Barta's bound for the XY model on a 12-site fragment of the square lattice

For 12 spins 1/2, H = Σ (SᵢˣSⱼˣ + SᵢʸSⱼʸ) over 15 bonds: 1–2, 1–6, 2–3, 2–7, 3–4, 3–8, 5–6, 5–10, 6–7, 6–11, 7–8, 7–12, 9–10, 10–11, 11–12. Bound the lowest energy E with total Sᶻ = 0, and the step from E to the lowest energy with Sᶻ = 1.

Bounds are rounded outwards (lower ones down, upper ones up) unless marked “about”, and the stars' minima are rounded down. Errors and the step's range come from the printed bounds.

Rotating the sublattice {1,3,5,7,9,11} by π about z (Marshall) makes every exchange element −1/2, so E ≥ min Hψ/ψ for any ψ > 0 on the 924 configurations with 6 spins down. If a counts antiparallel bonds, ψ = 1 has Hψ/ψ = −0.5a. As a is at most 15 and averages 15×2×6×6/(12×11) = 90/11, −7.5 ≤ E ≤ −4.090.

Take ψ = tᵃ with t = 1.11. Exchanging an antiparallel bond's spins adds −½t^(the change in a) to the diagonal energy. The worst configuration at each a:
a | configurations | down spins of the worst | Hψ/ψ
15 | 2 | {1,3,5,7,9,11} | −½(2t⁻² + 4t⁻³ + 6t⁻⁴ + 2t⁻⁵ + t⁻⁶) ≥ −5.111
13 | 6 | {1,4,5,7,9,11} | −½(t² + t⁻¹ + 2t⁻² + 3t⁻³ + 4t⁻⁴ + t⁻⁵ + t⁻⁶) ≥ −4.857
12 | 26 | {2,4,5,7,9,11} | −½(t + 3 + 4t⁻² + 3t⁻³ + t⁻⁴) ≥ −5.105
11 | 60 | {1,4,7,8,10,11} | −½(2t + 2 + 4t⁻¹ + 3t⁻²) ≥ −5.130
10 | 98 | {2,4,6,7,9,11} | −½(2t² + 6 + 2t⁻¹) ≥ −5.134
9 | 192 | {1,3,6,8,9,11} | −½(3t² + 2t + 4) ≥ −4.959
8 | 216 | {4…9} | −½(2t³ + 2t² + 2t + 2) ≥ −4.710
7 | 170 | {1,4…8} | −½(t⁵ + t³ + t² + 3t + 1) ≥ −4.308
6 | 102 | {1,2,5,6,7,9} | −½(t⁵ + t⁴ + 2t² + t + 1) ≥ −3.889
5 | 38 | {1,4,5,6,10,11} | −½(t⁶ + 2t³ + 2t²) ≥ −3.535
4 | 10 | {3,4,5,8,9,10} | −½(4t⁴) ≥ −3.037
3 | 4 | {1,5,6,9,10,11} | −½(t⁶ + 2t³) ≥ −2.303
So E ≥ −5.134. Raising t worsens the row a = 10, and lowering it a = 11. Numerically, those values of a hold 20% and 15% of the true state's weight.

For comparison, a star of d bonds with Sᶻ = m has its lowest level at −Δ/4 − ½√((d+1)²/4 + (Δ² − 1)m²) if |m| ≤ (d − 1)/2, where Δ = 0 is the zz coupling. Its polarized states, at Δd/4, lie higher. H is the sum of the stars of 1, 2, 3 and 4 bonds around {1,3,5,7,9,11}, with the minima −2/4, −½√(1.5² − 1×0.5²), −4/4 and −½√(2.5² − 1×0.5²), so E ≥ −0.5 − 2×0.708 − 2×1 − 1.225 = −5.141.

The eigenvector certifies −4.48276 ≤ E ≤ −4.48275. Barta's and Rayleigh's bounds, each optimized, with parameters counted after symmetry and errors relative to that upper end:
  tᵃ (1 parameter): −5.132 (14%) and −4.385 (2.2%)
  a factor per bond (8 parameters): −4.894 (9.2%) and −4.429 (1.2%)
  + pairs at distance 2 (18 parameters): −4.656 (3.9%) and −4.4731 (0.22%)
  + all pairs (30 parameters, 0.1 s): −4.570 (1.9%) and −4.4794 (0.075%)
Rayleigh's best t is about 1.187, and at its unrounded value Barta's bound is about −5.3.

With 5 spins down, such functions give [−4.484, −4.3818]. So by them alone the step lies between −4.484 + 4.4794 = −0.0046 and −4.3818 + 4.57 = 0.1882, which doesn't even show its sign. That sector's eigenvector certifies [−4.38531, −4.38530], and the two eigenvectors narrow the difference to [0.09744, 0.09746].